The Neumann gap of a polyomino of 17 squares

· A · · · · ·
· B C · D · ·
E F G · H · I
J K L M N O P
· · Q · · · ·

With ∂ψ/∂n = 0 on the boundary of these 17 unit squares, the continuum −∇² has λ₁ = 0. Bound λ₂. Where is its eigenfunction steepest?

Bounds are rounded outwards (lower ones down, upper ones up). Widths come from the printed bounds.

Let m be the mean of ψ on a square. Over adjacent pairs, Σ(m − m′)² ≤ ∫|∇ψ|², and the variance within the squares is at most ∫|∇ψ|²/π². Adding the variances between and within them gives 1/λ₂ ≤ 1/a + 1/π², where a is the gap of the squares' graph Laplacian.

Dropping BF, EJ and FK leaves a tree. Join every pair of squares by its path. By Cauchy–Schwarz, 17/a is at most the largest total length of the paths through one link.

link | smaller side | sizes | each side's summed distances to it | total length
LM | DHIMNOP | 7, 10 | 15, 19 | 7×10 + 10×15 + 7×19 = 353
MN | DHINOP | 6, 11 | 9, 29 | 6×11 + 11×9 + 6×29 = 339
GL | ABCEFG | 6, 11 | 9, 26 | 6×11 + 11×9 + 6×26 = 321
NO | IOP | 3, 14 | 3, 43 | 3×14 + 14×3 + 3×43 = 213
CG | ABC | 3, 14 | 3, 40 | 3×14 + 14×3 + 3×40 = 204
OP | IP | 2, 15 | 1, 57 | 2×15 + 15×1 + 2×57 = 159
BC | AB | 2, 15 | 1, 54 | 2×15 + 15×1 + 2×54 = 153
HN | DH | 2, 15 | 1, 46 | 2×15 + 15×1 + 2×46 = 137
FG | EF | 2, 15 | 1, 43 | 2×15 + 15×1 + 2×43 = 131
KL | JK | 2, 15 | 1, 38 | 2×15 + 15×1 + 2×38 = 121
IP | I | 1, 16 | 0, 72 | 16 + 72 = 88
AB | A | 1, 16 | 0, 69 | 16 + 69 = 85
DH | D | 1, 16 | 0, 61 | 16 + 61 = 77
EF | E | 1, 16 | 0, 58 | 16 + 58 = 74
JK | J | 1, 16 | 0, 53 | 16 + 53 = 69
LQ | Q | 1, 16 | 0, 40 | 16 + 40 = 56

So a ≥ 17/353 and λ₂ ≥ 0.0479. The full Laplacian has the diagonal (1, 3, 2, 1, 2, 4, 3, 2, 1, 2, 3, 4, 2, 3, 2, 2, 1). With 0.0855 taken off it, the pivots are 0.915, 1.82, 1.37, 0.915, 1.91, 2.62, 1.43, 0.821, 0.915, 1.23, 0.956, 0.577, 0.180, −3.85, 2.17, 0.361, 0.0030. Only N's is negative, so a > 0.0855 and λ₂ ≥ 0.0847. From above, try a bilinear ψ with these corner values:

  · −14 −14   ·   ·   ·   ·   ·
  · −13 −13 −12  14  15   ·   ·
−12 −12 −11 −11  14  13  23  23
−12 −11  −9  −4   9  14  21  22
−12 −11  −7  −3   6  15  20  22
  ·   ·  −5  −6   ·   ·   ·   ·

Summed from A to Q, ∫|∇ψ|² = (6 + 16 + 16 + 10 + 4 + 28 + 184 + 84 + 16 + 6 + 64 + 136 + 748 + 316 + 220 + 16 + 40)/6 = 955/3, ∫ψ² = (6564 + 5410 + 4978 + 7060 + 4972 + 4174 + 2842 + 5658 + 17830 + 4764 + 3280 + 1258 + 514 + 4510 + 11134 + 16264 + 1006)/36 = 51109/18 and ∫ψ = −1/4. Without its mean, ψ gives λ₂ ≤ 0.113. On triangles of diameter h, Crouzeix–Raviart elements with Liu's correction, and conforming linear ones, give these lower and upper bounds:

h | edges | lower | upper | width/upper | time
1 | 117 | 0.090 | 0.114 | 21% | 7 ms
1/2 | 438 | 0.0966 | 0.1062 | 9.0% | 10 ms
1/4 | 1692 | 0.0993 | 0.1032 | 3.8% | 30 ms
1/8 | 6648 | 0.1004 | 0.1020 | 1.6% | 0.2 s (also bounding λ₃ to λ₆)

As the last mesh also gives λ₃ ≥ 0.355, the level is simple. An accurate trial state spends these percentages of its kinetic energy in each square, uncertified:

 · <1  ·  ·  ·  ·  ·
 ·  1  1  · <1  ·  ·
<1  2  7  ·  4  ·  1
<1  3 13 37 18 10  2
 ·  ·  1  ·  ·  ·  ·

L, M and N take 68% of it, on 18% of the area.